Cluster expansion of a lattice gas on the trellis lattice: how to share the energy among clusters

The infinite trellis lattice has sites (0,0), (0,1), repeated with periods (2,0) and (1,2), with metric R² = x² + 3y². Each site has an occupation n = 0 or 1, and H = Σ V nᵢnⱼ + Σ W nᵢnⱼnₖ − Σ μ nᵢ, counting each pair once, with couplings labelled by symmetry class. W₁ acts on every image of the equilateral triangle (1,−1), (0,0), (2,0) (1 per site). W₂ acts on every image of the right triangle (0,0), (2,0), (0,1) (2 per site).

class | R² | example | pairs per site
1 | 3 | (0,0) to (0,1) | 1/2
2 | 4 | (1,−1) to (0,0) | 1
2′ | 4 | (0,0) to (2,0) | 1

Bound the ground-state energy per site, E₀, for (V₁, V₂, V₂′, W₁, W₂, μ) = (4, 2, 3, 1, −1, 10), (12, 9, 3, 4, −1, 26) and (8, 3, 4, 1, −1, 5).

Lower bounds given as decimals are rounded down. Gaps come from the printed bounds.

With spatial averages θ = ⟨n⟩, P = ⟨nᵢnⱼ⟩ and T = ⟨nᵢnⱼnₖ⟩, the energy per site is E = (1/2)V₁P₁ + V₂P₂ + V₂′P₂′ + W₁T₁ + 2W₂T₂ − μθ. If a cluster's energy ε averages to E over its symmetry images, then E₀ ≥ min ε. Equal shares divide each coefficient by the number of such terms in the cluster. Optimized shares, from a linear program, move weight between terms that are congruent under the lattice's symmetries. Consistent marginals also allow differences of congruent products that are not in H, which average to zero too. Every bound is checked exactly on all states. The clusters need not be nested, and a site's letter also stands for its value.

sites | cluster | terms in θ, P₁, P₂, P₂′, T₁, T₂ | states up to symmetry
6 | a (1,−1), b (0,0), c (2,0), d (0,1), e (2,1), f (1,2) | 6, 2, 4, 2, 2, 4 | 24
7 | a (0,0), b (2,0), c (0,1), d (2,1), e (−1,2), f (1,2), g (3,2) | 7, 2, 4, 4, 3, 4 | 72
10 | a (−1,−1), b (1,−1), c (−2,0), d (0,0), e (2,0), f (−2,1), g (0,1), k (2,1), l (−1,2), m (1,2) | 10, 3, 8, 6, 6, 8 | 288
11 | a (−2,0), b (0,0), c (2,0), d (4,0), e (−2,1), f (0,1), g (2,1), k (4,1), l (−1,2), m (1,2), o (3,2) | 11, 4, 6, 8, 5, 12 | 1056

The 6-site cluster can be checked by hand. The table below lists its states up to symmetry, with their sums of the terms in θ, P₁, P₂, P₂′, T₁, T₂, and their energies.
For (4, 2, 3, 1, −1, 10), equal shares for (θ, P₁, P₂, P₂′, T₁, T₂) are (−5/3, 1, 1/2, 3/2, 1/2, −1/2), which gives ε₁ ≥ −17/3. Adding (2/3)(a + f) − (1/3)(b + c + d + e), which averages to 0, gives ε₁′ ≥ −5.
For (12, 9, 3, 4, −1, 26), equal shares are (−13/3, 3, 9/4, 3/2, 2, −1/2), which gives ε₂ ≥ −77/6. Adding (5/6)(a + f) − (5/12)(b + c + d + e), which averages to 0, gives ε₂′ ≥ −12.
For (8, 3, 4, 1, −1, 5), equal shares are (−5/6, 2, 3/4, 2, 1/2, −1/2), which gives ε₃ ≥ −11/6. Adding (1/12)(a + f) − (1/24)(b + c + d + e), which averages to 0, gives ε₃′ ≥ −7/4.

abcdef | sums of its terms | 6ε₁ | 2ε₁′ | 12ε₂ | 4ε₂′ | 12ε₃ | 8ε₃′
000000 | 0, 0, 0, 0, 0, 0 | 0 | 0 | 0 | 0 | 0 | 0
000001 | 1, 0, 0, 0, 0, 0 | −10 | −2 | −52 | −14 | −10 | −6
000010 | 1, 0, 0, 0, 0, 0 | −10 | −4 | −52 | −19 | −10 | −7
000011 | 2, 0, 1, 0, 0, 0 | −17 | −5 | −77 | −24 | −11 | −7
000110 | 2, 0, 0, 1, 0, 0 | −11 | −5 | −86 | −32 | 4 | 2
000111 | 3, 0, 2, 1, 1, 0 | −12 | −4 | −60 | −20 | 18 | 12
001001 | 2, 0, 0, 0, 0, 0 | −20 | −6 | −104 | −33 | −20 | −13
001010 | 2, 1, 0, 0, 0, 0 | −14 | −6 | −68 | −26 | 4 | 2
001011 | 3, 1, 1, 0, 0, 0 | −21 | −7 | −93 | −31 | 3 | 2
001100 | 2, 0, 0, 0, 0, 0 | −20 | −8 | −104 | −38 | −20 | −14
001101 | 3, 0, 1, 0, 0, 0 | −27 | −9 | −129 | −43 | −21 | −14
001110 | 3, 1, 0, 1, 0, 1 | −18 | −8 | −108 | −41 | 12 | 7
001111 | 4, 1, 2, 1, 1, 1 | −19 | −7 | −82 | −29 | 26 | 17
011001 | 3, 0, 0, 1, 0, 0 | −21 | −7 | −138 | −46 | −6 | −4
011011 | 4, 1, 1, 1, 0, 1 | −25 | −9 | −133 | −46 | 11 | 7
011110 | 4, 2, 0, 2, 0, 4 | −22 | −10 | −124 | −48 | 32 | 20
011111 | 5, 2, 2, 2, 1, 4 | −23 | −9 | −98 | −36 | 46 | 30
100001 | 2, 0, 0, 0, 0, 0 | −20 | −4 | −104 | −28 | −20 | −12
100011 | 3, 0, 1, 0, 0, 0 | −27 | −7 | −129 | −38 | −21 | −13
100111 | 4, 0, 2, 1, 1, 0 | −22 | −6 | −112 | −34 | 8 | 6
101011 | 4, 1, 2, 0, 0, 0 | −28 | −8 | −118 | −36 | 2 | 2
101101 | 4, 0, 2, 0, 0, 0 | −34 | −10 | −154 | −48 | −22 | −14
101111 | 5, 1, 3, 1, 1, 1 | −26 | −8 | −107 | −34 | 25 | 17
111111 | 6, 2, 4, 2, 2, 4 | −24 | −8 | −72 | −24 | 60 | 40

For (4, 2, 3, 1, −1, 10), take vacancies only at (0,0), (2,1), with periods (4,0), (2,4) (8-site cell). Its moments (θ, P₁, P₂, P₂′, T₁, T₂) are (3/4, 1/2, 1/2, 1/2, 1/4, 1/2), so E₀ ≤ −19/4. The table gives a lowest state of each cluster under equal shares, and its lower bounds. Gaps, in brackets, are relative to the ordering energy (a uniformly random configuration’s energy minus this one’s), −27/8 + 19/4 = 11/8. An entry “same” repeats the bound to its left.

sites | lowest state | equal | optimized | marginals
6 | 101101 | −17/3 (67%) | −5 (18%) | same
7 | 1111101 | −85/14 (96%) | −5 (18%) | −19/4
10 | 0111010111 | −29/6 (6.1%) | −19/4 | same
11 | 11111011110 | −5.141 (28%) | −19/4 | same

So E₀ = −19/4. On 6 sites equal shares pick 101101, which, averaged over the cluster's symmetries, gives ⟨b⟩ = 1/2 but ⟨a⟩ = 1, although these are congruent. On 7 sites optimized shares still allow 0110011 (2/3) and 1111101 (1/3), which give ⟨af⟩ = 1/3 but ⟨ae⟩ = 2/3.

For (12, 9, 3, 4, −1, 26), take vacancies only where 2x − 7y ≡ 0, 1, 4, 17, 20, 21 mod 32 (16-site cell). Its moments are (5/8, 1/4, 1/4, 3/8, 0, 3/16), so E₀ ≤ −47/4. Gaps, in brackets, are relative to the ordering energy, −33/4 + 47/4 = 7/2.

sites | lowest state | equal | optimized | marginals
6 | 101101 | −77/6 (31%) | −12 (7.1%) | same
7 | 1100111 | −457/28 (131%) | −12 (7.1%) | −59/5 (1.4%)
10 | 0111000111 | −247/20 (17%) | −59/5 (1.4%) | same
11 | 11110000111 | −1291/88 (83%) | −59/5 (1.4%) | −47/4

So E₀ = −47/4. On 7 sites optimized shares still allow 0110011 (2/3) and 1111101 (1/3), which give ⟨acf⟩ = 0 but ⟨ace⟩ = 1/3.

For (8, 3, 4, 1, −1, 5), take particles only where 2x − y ≡ 0, 3 mod 8 (4-site cell). Its moments are (1/2, 0, 1/4, 0, 0, 0), so E₀ ≤ −7/4. Gaps, in brackets, are relative to the ordering energy, 1/8 + 7/4 = 15/8. Consistent marginals gain nothing over optimized shares on these clusters.

sites | lowest state | equal | optimized
6 | 101101 | −11/6 (4.4%) | −7/4
7 | 0100101 | −15/7 (21%) | −7/4
10 | 0110000110 | −2 (13%) | −7/4
11 | 00101001010 | −20/11 (3.6%) | −7/4

So E₀ = −7/4.

The linear programs for the two largest clusters took 0.1 s on 10 sites and 0.5 s on 11 sites.